Lehmann's bounds on two ¹A₁ levels of BH₃⁶⁺ (75° rhombus, R = 1.25 bohr)

Two electrons move in the continuum around fixed nuclei: H(1), B, H(2) and H(3) go round a rhombus of side R, whose angle at H(1) is 75°, where R = 1.25. In atomic units Ĥ = h₁ + h₂ + 1/r₁₂, with h = −∇²/2 − 1/r_H(1) − 5/r_B − 1/r_H(2) − 1/r_H(3). Energies omit the nuclear repulsion, 2·1/1.25 + 2·5/1.25 + 5/1.5219 + 1/1.9834 ≈ 13.390. The point group is C2v, with H(1) at (0, 0.99, −0.38), B at (0, 0, 0.38), H(2) at (0, −0.99, −0.38) and H(3) at (0, 0, −1.14). In the sector ¹A₁ (totally symmetric), the levels are E₀ ≤ E₁ ≤ …, with each multiplet counted once. Enclose the lowest few together.

Energy bounds are rounded outwards (lower ones and ρ down, upper ones up), and certified gaps are rounded up. The height above E₀ and its percentage come from the printed bounds.

The states of h below −1.46 are counted by the eigenvalues above 1 of its Birman–Schwinger kernel. Expanding that in 2024 Sturmians, with a bound on the rest, shows that eigenvalue number 31 is at most 0.97, so there are only 30: 13×a₁ + 7×b₂ + 7×b₁ + 3×a₂. Gaussian orbitals |i⟩ approximate those, and 4×a₁ + 2×b₂ + b₁ more allow for correlation. Bounds on their residuals prove h ≥ Σ eᵢ|i⟩⟨i| − 1.46(1 − P), where P projects on all 37. These are the main ones used below, with their radius about the centre of charge, their mean inverse distance from each kind of centre (which shows where they sit) and their e:

orbital | √⟨r²⟩ | ⟨1/r_H(1)⟩ | ⟨1/r_B⟩ | ⟨1/r_H(3)⟩ | e
1a₁ | 0.508 | 0.80 | 5.00 | 0.66 | −14.769
2a₁ | 0.963 | 1.03 | 1.23 | 1.13 | −6.121
3a₁ | 1.3 | 0.63 | 1.33 | 0.50 | −4.803
4a₁ | 1.5 | 0.75 | 0.84 | 1.37 | −3.790
5a₁ | 1.6 | 0.85 | 0.81 | 0.63 | −3.304
6a₁ | 1.9 | 0.57 | 0.67 | 0.59 | −2.948
7a₁ | 2.5 | 0.42 | 0.65 | 0.34 | −2.470

Without repulsion a configuration has its bare energy, the sum of its e. A state with an electron outside P is only known to lie above −14.769 − 1.46 = −16.229, a ceiling on every bound from these orbitals. Bazley's projection restores part of the repulsion: by Cauchy–Schwarz, 1/r₁₂ is at least the operator that is (Q r₁₂ Q)⁻¹ on a set Q of configurations and 0 elsewhere, so that replacement lowers every level.

Alone in Q, a configuration is lifted by 1/⟨r₁₂⟩, which is less than its true ⟨1/r₁₂⟩, while the others stay at their bare energies. The lowest few are:

sector | configuration | bare | ⟨r₁₂⟩ | bare + 1/⟨r₁₂⟩ | ⟨1/r₁₂⟩
¹A₁ | (1a₁)² | −14.769 − 14.769 = −29.538 | 0.4380 | −27.25 | 3.12
¹A₁ | 1a₁ 2a₁ | −14.769 − 6.121 = −20.890 | 1.105 | −19.99 | 1.22
¹A₁ | 1a₁ 3a₁ | −14.769 − 4.803 = −19.572 | 1.072 | −18.64 | 1.29
¹A₁ | 1a₁ 4a₁ | −14.769 − 3.790 = −18.559 | 1.586 | −17.93 | 0.849
¹A₁ | 1a₁ 5a₁ | −14.769 − 3.304 = −18.073 | 1.611 | −17.45 | 0.793
¹A₁ | 1a₁ 6a₁ | −14.769 − 2.948 = −17.717 | 1.891 | −17.19 | 0.659
¹A₁ | 1a₁ 7a₁ | −14.769 − 2.470 = −17.239 | 2.212 | −16.79 | 0.642

That projection supplies a ρ ≤ Eₙ. Take the lowest n Ritz functions ψ of K correlated Gaussians, with upper bounds λ and residuals r = (Ĥ − λ)ψ. If their matrix of (Ĥ − x)(Ĥ − ρ) has k negative eigenvalues, then at least k levels lie between x and ρ, so Eₙ₋ₖ > x. That is Lehmann's bound. Even with half its kinetic energy, h is certified to stay above −30. So with T the electrons' kinetic energy and any s > 0, Ĥ + c ≥ (T + s)/2 for c = 60 + s/2. Dividing the product by Ĥ + c gives a weighted bound, in which (ρ + c)μ takes the place of ‖r‖² when x is near λ, for a certified μ ≥ 2⟨r|(T + s)⁻¹|r⟩. For comparison, "one by one" estimates the gap from applying that to single functions from the top down, each taking as its ρ the better of the result for the level above and Bazley's bound on it.

¹A₁ has 17·18/2 (a₁⊗a₁) + 9·10/2 (b₂⊗b₂) + 8·9/2 (b₁⊗b₁) + 3·4/2 (a₂⊗a₂) = 240 configurations. With Q made from the lowest orbitals:

orbitals | size of Q | E₀ ≥ | E₁ ≥ | E₂ ≥
1 | 1 | −27.255 | −20.890 | −19.572
2 | 3 | −27.221 | −19.964 | −19.572
3 | 4 | −27.219 | −19.961 | −19.572
4 | 5 | −27.216 | −19.959 | −19.572
6 | 12 | −27.171 | −19.926 | −18.603
9 | 21 | −27.159 | −19.910 | −18.600
13 | 34 | −27.152 | −19.899 | −18.597
30 | 153 | −27.128 | −19.884 | −18.546
33 | 190 | −27.109 | −19.872 | −18.543
37 | 240 | −26.854 | −19.817 | −18.454

Take n = 2, ρ = −18.454, s = 20 and c = 70. In brackets is each Ritz value's gap to its weighted lower bound, with both rounded outwards:

K | λ₀ | λ₁ | seconds
8 | −26.506 (2.463) | −19.569 (7.701) | 0.3
16 | −26.543 (0.268) | −19.719 (2.306) | 0.6
32 | −26.557 (0.050) | −19.754 (0.555) | 1.4
64 | −26.5603 (0.0050) | −19.760 (0.074) | 4.4
128 | −26.56061 (0.00054) | −19.7617 (0.0081) | 15
256 | −26.560644 (0.000063) | −19.76181 (0.00087) | 59

At K = 256, the certified gaps compare with the estimates from the matrix's diagonal alone:

level | ‖r‖²/(ρ − λ) | unweighted gap | μ(ρ + c)/(ρ − λ) | weighted gap | one by one
E₀ | 2.82/8.106644 ≈ 0.35 | 0.35 | 9.62×10⁻⁶·51.546/8.106644 ≈ 6.1×10⁻⁵ | 0.000063 | 7.1×10⁻⁵
E₁ | 3.13/1.30781 ≈ 2.4 | 2.4 | 2.19×10⁻⁵·51.546/1.30781 ≈ 0.00086 | 0.00087 | 0.00086

level | leading configurations (uncertified) | best enclosure | height above E₀
E₀ | (1a₁)² 98% | [−26.560707, −26.560644] | —
E₁ | 1a₁ 2a₁ 96% | [−19.76268, −19.76181] | [6.797964, 6.798897] (±0.0069%)